Sum-rule bounds on the π polarizability of 3-borylpyridine

3-Borylpyridine, C₅H₆BN, is the planar ring N–CH–C(BH₂)–CH–CH–CH, numbered 1 to 6 in that order, with B7 on C3. The ring atoms lie on a circle in the yz plane, with z pointing from its centre to N1 and numbers increasing from +z towards +y, and outside bonds are radial (120° angles within substituents). It has N1–C2 = 1.33, C2–C3 = 1.42, C3–C4 = 1.41, C4–C5 = 1.39, C5–C6 = 1.40, C6–N1 = 1.33, C3–B7 = 1.55, C–H = 1.09 and B–H = 1.19 Å. Ĥ is the Coulomb Hamiltonian of 6 π electrons (42 more are frozen) in 7 orbitals: π₁² π₂² π₃² of Hartree–Fock (RHF) in cc-pVDZ, and the 4 virtual π combinations closest to the STO-3G space. Its rounded integrals define a finite-basis problem, not the continuum one. Energies are in Eh, with totals counted from E(RHF) = −271.971 Eh. The Fock levels are π₁ −0.542 (28% on N1), π₂ −0.385 (34% on C4), π₃ −0.352 (27% on C5), π₄ 0.142 (46% on B7), π₅ 0.216 (30% on C2), π₆ 0.295 (41% on B7) and π₇ 0.461 (24% on C3). Percentages are uncertified weights of orbitals on atoms and, below, of vectors in excitations i → a of the RHF determinant (only the largest are listed).

ψ is the lowest of 490 ¹A′ states (in Cs). An excited state n, at ω above it, has strength s = |⟨n|Y|ψ⟩|², where Y sums the electrons' coordinates. Bound α_yy = 2Σs/ω, and likewise α_zz, in atomic units, from the sums m_k = Σsωᵏ, which are expectation values in ψ, and a sharp floor under ω. Bounds are rounded outwards. Widths are taken from the printed bounds; other table entries, intermediate steps and diagnostics use unrounded values.

Y takes ψ into 489 excited ¹A′ states, as 29% π₃ → π₅, 28% π₂ → π₄ and 21% π₃ → π₄. The lowest (26% π₂ → π₄) has ω ≥ Δ = 0.232. Both ψ and Δ come from an untimed diagonalization, and are then verified. The sums are m₀ = 5.46618, m₁ = 2.15855, m₂ = 0.899005 and m₃ = 0.406228. Putting every ω at Δ gives Unsöld's α_yy ≤ 2m₀/Δ = 10.932/0.232 ≈ 47.2. The mean is a₁ = m₁/m₀ = 0.39489, so by convexity α_yy ≥ 10.932/0.39489 ≈ 27.6. With the variance b₁² = m₂/m₀ − a₁² ≈ 0.00853, the worst case is a 2×2 matrix with elements a₁, b₁ and a* that has one level at Δ. That needs a* = 0.232 + 0.00853/(0.39489 − 0.232) ≈ 0.284, so α_yy ≤ 10.932/(0.39489 − 0.00853/0.2843) ≈ 30.0. From m₃ the true element is a₂ ≈ 0.7039, and 10.932/(0.39489 − 0.00853/0.7039) ≈ 28.56 is a lower bound again. In general the sums through m_2k fix k Lanczos steps, and α_yy = 2m₀/(a₁ − b₁²/(a₂ − b₂²/…)). As the derivatives of 1/ω alternate in sign, this is too low when cut off after a_k (Gauss), and too high when closed by the a* that puts a pole at Δ (Radau):
k | a_k | b_k | a* | α_yy ≥ | ≤ | width/middle
1 | 0.3949 | 0.09234 | 0.2843 | 27.6 | 30.0 | 8.3%
2 | 0.7039 | 0.3122 | 0.4644 | 28.56 | 28.95 | 1.4%
3 | 0.8633 | 0.3509 | 0.5406 | 28.734 | 28.815 | 0.28%
4 | 1.242 | 0.4137 | 0.4760 | 28.762 | 28.777 | 0.052%
5 | 1.237 | 0.5856 | 0.6824 | 28.7661 | 28.7698 | 0.013%

The 5 steps take 2 ms. At k = 2, Gauss puts the rounded strengths 5.079 at 0.369 and 0.387 at 0.729, and Radau 0.562 at 0.232, 4.794 at 0.402 and 0.110 at 0.929. The uncertified spectrum's main lines are 1.62 at 0.315 (62% π₃ → π₄), 0.694 at 0.350 (17% π₂ → π₄) and 1.36 at 0.411 (26% π₃ → π₅). Radau's pole at Δ gives 17% of its bound, but the real level only 0.51% of α_yy. The upper side has 47% of the unrounded slack. The oscillator strengths sum to 2m₁ = 4.32, against 6 active electrons.

Z takes ψ into 489 excited ¹A′ states, as 36% π₃ → π₄, 32% π₂ → π₅ and 8.0% π₃ → π₅. The lowest (26% π₂ → π₄) has ω ≥ Δ = 0.232. Here m₀ = 4.521, so α_zz ≤ 9.041/0.232 ≈ 39.0, and then:
k | a_k | b_k | a* | α_zz ≥ | ≤ | width/middle
1 | 0.4228 | 0.09023 | 0.2747 | 21.3 | 23.0 | 7.7%
2 | 0.6813 | 0.3201 | 0.4840 | 22.00 | 22.30 | 1.4%
3 | 0.8428 | 0.3605 | 0.5943 | 22.146 | 22.212 | 0.30%

By each table's last row, the difference α_yy − α_zz lies in [6.5541, 6.6238], and its sign is settled at k = 1. At a frequency ν < 0.232, 2/ω becomes 1/(ω − ν) + 1/(ω + ν). At k = 5, the ν² coefficient of α_yy lies in [217.07, 217.88], and α_yy(ν) in:
ν | k = 1 | k = 2 | k = 5
0.07 | [28.5, 31.6] | [29.59, 30.19] | [29.8746, 29.8836]
0.14 | [31.6, 38.6] | [33.2, 35.1] | [33.850, 33.912]
0.21 | [38.6, 87.2] | [41.7, 60.0] | [44.0, 45.7]